Magnetization curves of an Ising model on the kagome bilayer, with J₁, J₁′ and J₂

The infinite kagome bilayer consists of the integer points (x, y, z) with z = 0 or 1, and x and y not both even, with metric R² = x² + xy + y² + z². Each site has a spin σ = ±1, and H = Σ J σᵢσⱼ, counting each pair once, with couplings labelled by symmetry class.

class | R² | example | pairs per site
1 | 1 | (1,0,0) to (0,1,0), Δz = 0 | 2
1′ | 1 | (1,0,0) to (1,0,1), Δz = ±1 | 1/2
2 | 2 | (0,1,0) to (1,0,1) | 2

Bound the least energy per site E₀ at each magnetization M from 0 to 1, for (J₁, J₁′, J₂) = (4, −3, 2), (12, 11, 7) and (4, 3, 1).

With spatial averages M = ⟨σ⟩ and C = ⟨σᵢσⱼ⟩, the energy per site is E = 2J₁C₁ + (1/2)J₁′C₁′ + 2J₂C₂. An inequality that holds in every state of a small cluster can be averaged over all the cluster's symmetry images. That makes it a linear constraint on these moments in any configuration, periodic or not. Below, a, b, c, … are the values on a cluster's sites, in order, and brackets give the classes of their pairs. Coexisting domains of two structures attain the chord between their points (M, E). Kanamori's method proves a chord to be E₀ by writing E minus the chord as a sum of nonnegative terms.

For (4, −3, 2), E = 8C₁ − (3/2)C₁′ + 4C₂. A search of periodic cells suggests these structures, with moments (M, C₁, C₁′, C₂):
I: σ = +1 only where x ≡ 0 mod 2 (6-site cell); (−1/3, −1/3, 1, −1/3); E = −11/2
II: σ = −1 only where y ≡ 0 mod 2 (6-site cell); (1/3, −1/3, 1, −1/3); E = −11/2
III: σ = +1 everywhere; (1, 1, 1, 1); E = 21/2

On the triangle a (1,0,0), b (0,1,0), c (1,1,1) [ab in class 1; ac, bc in 2], ⟨(a+b+c)²⟩ = 3 + 2C₁ + 4C₂ ≥ 1, as the sum is odd, so L₁ = 1 + C₁ + 2C₂ ≥ 0.
On the equilateral triangle a (1,0,0), b (0,1,0), c (1,1,0) [all pairs in class 1], (a+b+c)² ≥ 1 gives L₂ = 1 + 3C₁ ≥ 0.
Chord I–II is exact, as E + 11/2 = 2L₁ + 2L₂ + (3/2)(1 − C₁′) ≥ 0.
On (0,1,0), (1,0,1) [in class 2], L₃ = ⟨(1−a)(1−b)⟩ = 1 − 2M + C₂ ≥ 0.
On (1,0,0), (0,1,0) [in class 1], L₄ = ⟨(1−a)(1−b)⟩ = 1 − 2M + C₁ ≥ 0.
Chord II–III is exact, as E − (24M − 27/2) = 4L₃ + 8L₄ + (3/2)(1 − C₁′) ≥ 0.

So in a field, with energy E − hM, M = 1/3 for 0 < h < 24 and M = 1 for h > 24. A linear program at fixed M also bounds E₀, starting from the range that the one-site moment leaves each term alone (Fréchet's inequalities). At the M of II these already give E₀ ≥ −11/2, which it attains. The L add nothing there.

For (12, 11, 7), E = 24C₁ + (11/2)C₁′ + 14C₂. The candidates are:
IV: σ = −1 only at (1,1,0), (1,0,1), (1,1,1), with periods (2,0,0), (0,2,0) (6-site cell); (0, −1/3, 1/3, −1/3); E = −65/6
II: M = 1/3, E = −43/6
V: σ = −1 only where 2y + z ≡ 0 mod 4 (6-site cell); (2/3, 1/3, 1/3, 1/3); E = 29/2
III: M = 1, E = 87/2

On a (1,0,0), b (0,1,0), c (1,1,0), d (1,0,1), e (0,1,1), f (1,1,1) [ab, ac, bc, de, df, ef in 1; ad, be, cf in 1′; ae, af, bd, bf, cd, ce in 2], ⟨(a+b+c+d+e+f−1)²⟩ = 7 − 12M + 12C₁ + 6C₁′ + 12C₂ ≥ 1, so L₅ = 1 − 2M + 2C₁ + C₁′ + 2C₂ ≥ 0.
Chord IV–II is exact, as E − (11M − 65/6) = (3/2)L₁ + (23/6)L₂ + (11/2)L₅ ≥ 0.
On the sites of L₅, ⟨(a+b+c+d+e+f−3)²⟩ = 15 − 36M + 12C₁ + 6C₁′ + 12C₂ ≥ 1, so L₆ = 7 − 18M + 6C₁ + 3C₁′ + 6C₂ ≥ 0.
Chord II–V is exact, as E − (65M − 173/6) = 3L₃ + 13L₄ + (11/6)L₆ ≥ 0.
On (1,0,0), (1,0,1) [in class 1′], L₇ = ⟨(1−a)(1−b)⟩ = 1 − 2M + C₁′ ≥ 0.
Chord V–III is exact, as E − (87M − 87/2) = 14L₃ + 24L₄ + (11/2)L₇ ≥ 0.
So M = 0 for 0 < h < 11, M = 1/3 for 11 < h < 65, M = 2/3 for 65 < h < 87 and M = 1 for h > 87.

For (4, 3, 1), E = 8C₁ + (3/2)C₁′ + 2C₂. The candidates are:
VI: σ = −1 only where x + y + z ≡ 0 mod 2 (6-site cell); (0, −1/3, −1, 1/3); E = −7/2
VII: σ = −1 only at (1,1,0), (0,1,1), with periods (2,0,0), (0,2,0) (6-site cell); (1/3, −1/3, −1/3, 1/3); E = −5/2
V: M = 2/3, E = 23/6
III: M = 1, E = 23/2

Chord VI–VII is exact, as E − (3M − 7/2) = 2L₂ + L₅ + (1/2)L₇ ≥ 0.
Chord VII–V is exact, as E − (19M − 53/6) = 6L₄ + (1/3)L₆ + (1/2)L₇ ≥ 0.
Chord V–III is exact, as E − (23M − 23/2) = 2L₃ + 8L₄ + (3/2)L₇ ≥ 0.
So M = 0 for 0 < h < 3, M = 1/3 for 3 < h < 19, M = 2/3 for 19 < h < 23 and M = 1 for h > 23.

The searches whose results were kept took 0.01 s, with candidate clusters and inequalities already listed.